The ground-state spin of Ni₁₂ as a polyhedron of 8 triangles and 6 quadrilaterals

All 12 sites are Ni²⁺ (s = 1). H = Σ J Sᵢ·Sⱼ over 24 bonds (model values, cm⁻¹):
J = 20 on 4–8, 4–9, 5–7, 5–8, 6–7, 6–9
J = 4 on the path 1–2–…–6, the path 7–8–…–12, 1–3, 1–6, 2–5, 4–6, 7–9, 7–11, 8–12, 10–12
Without diagonalizing, which total spin from 0 to 12 has the least energy E(S)? M is the total Sᶻ.

Bounds are rounded outwards (lower ones down, upper ones up). Differences and the percentage come from the printed bounds.

Lieb–Mattis fails on the loop 1–2–3–1, with its 3 antiferromagnetic bonds. A best collinear state turns 2, 3, 7, 8, 9, 10 down and frustrates 10 bonds, for an energy −192 + 2×40 = −112 and |M| = 0.

S(A) sums the spins on the sites A, and a ⊗ b → c gives the sizes of two spins and of their sum. In a coupled state Sᵢ acts as gᵢS(A) (projection theorem), with g = 1 at first. Joining A to B adds the energy K times the product S(A)·S(B), where K = Σ J gᵢgⱼ over the bonds between them:
  Align S(5,6) to 2: g = 1/2, inner bonds 4×1 = 4.
  Align S(8,9) to 2: g = 1/2, inner bonds 4×1 = 4.
  S₄ with S(8,9), 1 ⊗ 2 → 1: product (2 − 2 − 6)/2 = −3, K = 2×20×(1/2) = 20, energy −60; g scales by (2 − 3)/2 = −1/2 and 3/2.
  S(5,6) with S₇, 2 ⊗ 1 → 1: product (2 − 6 − 2)/2 = −3, K = 2×20×(1/2) = 20, energy −60; g scales by (6 − 3)/2 = 3/2 and −1/2.
  S₁ with S₃, 1 ⊗ 1 → 1: product (2 − 2 − 2)/2 = −1, K = 4, energy −4; g scales by 1/2 and 1/2.
  S(1,3) with S₂, 1 ⊗ 1 → 0: product (0 − 2 − 2)/2 = −2, K = 2×4×(1/2) = 4, energy −8.
  S₁₀ with S₁₁, 1 ⊗ 1 → 1: product (2 − 2 − 2)/2 = −1, K = 4, energy −4; g scales by 1/2 and 1/2.
  S(4,8,9) with S(5,6,7), 1 ⊗ 1 → 0: product (0 − 2 − 2)/2 = −2, K = 4×4×(−1/2)×(3/4) + 2×20×(3/4)×(3/4) = 16.5, energy −33.
  S(10,11) with S₁₂, 1 ⊗ 1 → 0: product (0 − 2 − 2)/2 = −2, K = 2×4×(1/2) = 4, energy −8.
So min E ≤ 2×4 − 2×60 − 2×4 − 2×8 − 33 = −169, with S = 0. A matrix-product state certifies E(0) ≤ −178.76. Any sector with a lower bound above that is out.

Split H − 20M into solvable pieces, whose minima add up to a lower bound. M′ is a piece's own M:
  4 S₁·S₆ − 8M′ is least at 1 ⊗ 1 → 1: 4×(−1) − 8×1 = −12; likewise S₂·S₅, S₃·S₄, S₇·S₁₁, S₈·S₁₂ and S₉·S₁₀
  6 S₄·S(8,9) is least at 1 ⊗ 2 → 1: 6×(−3) = −18; likewise S₅·S(7,8), S₆·S(7,9), S₇·S(5,6), S₈·S(4,5) and S₉·S(4,6)
  2 S(1,2,3)² − 12M′ is least at spin 2: 2×6 − 12×2 = −12; likewise S(10,11,12)²
  2 S(4,5,8)² − 4M′ is least at spin 0: 2×0 − 4×0 = 0; likewise S(4,6,9)², S(4,8,9)², S(5,6,7)², S(5,7,8)² and S(6,7,9)²
Bonds in several pieces get their full J: 2×6 + 2×4 = 20 on 4–8 (and bonds equivalent by symmetry). The pieces' fields total 12 + 8 = 20 on 1, 2, 3, 10, 11, 12; 8 + 3×4 = 20 on 4…9. Subtract the squares' s(s+1) terms, 96. The sum is −6×12 − 6×18 − 2×12 − 96 = −300, so at M = S, E(S) ≥ −300 + 20S. That reaches −178.76 at S ≈ 6.06, and excludes S ≥ 7.

A moment bound minimizes ⟨H⟩ requiring only ⟨O†O⟩ ≥ 0 for spin polynomials O of a given degree (at degree 3, scalars and vectors on connected sites), and that S² acts as S(S+1) in the moments used. Optimality adds two facts about a sector's lowest state: ⟨[H, Sᵢ·Sⱼ×Sₖ]⟩ = 0, and ⟨[O, [H, O]]⟩ ≥ 0 for O = Σ c Sᵢ·Sⱼ. Certified bounds on E(S) (costs are for S = 0), with a dash where one wasn't run:
S | multiplets | degree 1 (10 moments, <0.1 s) ≥ | degree 2 (232, 0.2 s) ≥ | + optimality (232, 0.3 s) ≥ | + degree 3 (1474, 5 s) ≥ | trial ≤
0 | 4213 | −233.46 | −182.50 | −181.67 | −179.20 | −178.76
1 | 11,298 | −231.36 | −180.52 | −179.70 | −177.13 | −175.82
2 | 15,026 | −227.14 | −176.22 | – | – | –
3 | 14,938 | −220.81 | −169.59 | – | – | –
4 | 12,078 | −212.38 | −160.74 | – | – | –
5 | 8162 | −201.83 | −149.62 | – | – | –
6 | 4642 | −189.18 | −135.79 | – | – | –
The spins not listed are already excluded.

Degree 1 removes none; degree 2 removes S = 2 to 6; optimality removes none; degree 3 removes S = 1. E(0) is enclosed to 0.44 cm⁻¹ (0.25% of 178.76). So the ground state has S = 0, as the collinear state suggests. The lowest level of another spin lies between −177.13 + 178.76 = 1.63 and −175.82 + 179.2 = 3.38 cm⁻¹ higher.

Uncertified, symmetrized ⟨Sᵢ·Sⱼ⟩ at S = 0 in the last relaxation (trial state in brackets), for one bond of each symmetry class: −0.97 (−0.99) on 1–2, −0.25 (−0.18) on 1–6, 0.68 (0.70) on 4–5, −1.38 (−1.40) on 4–8.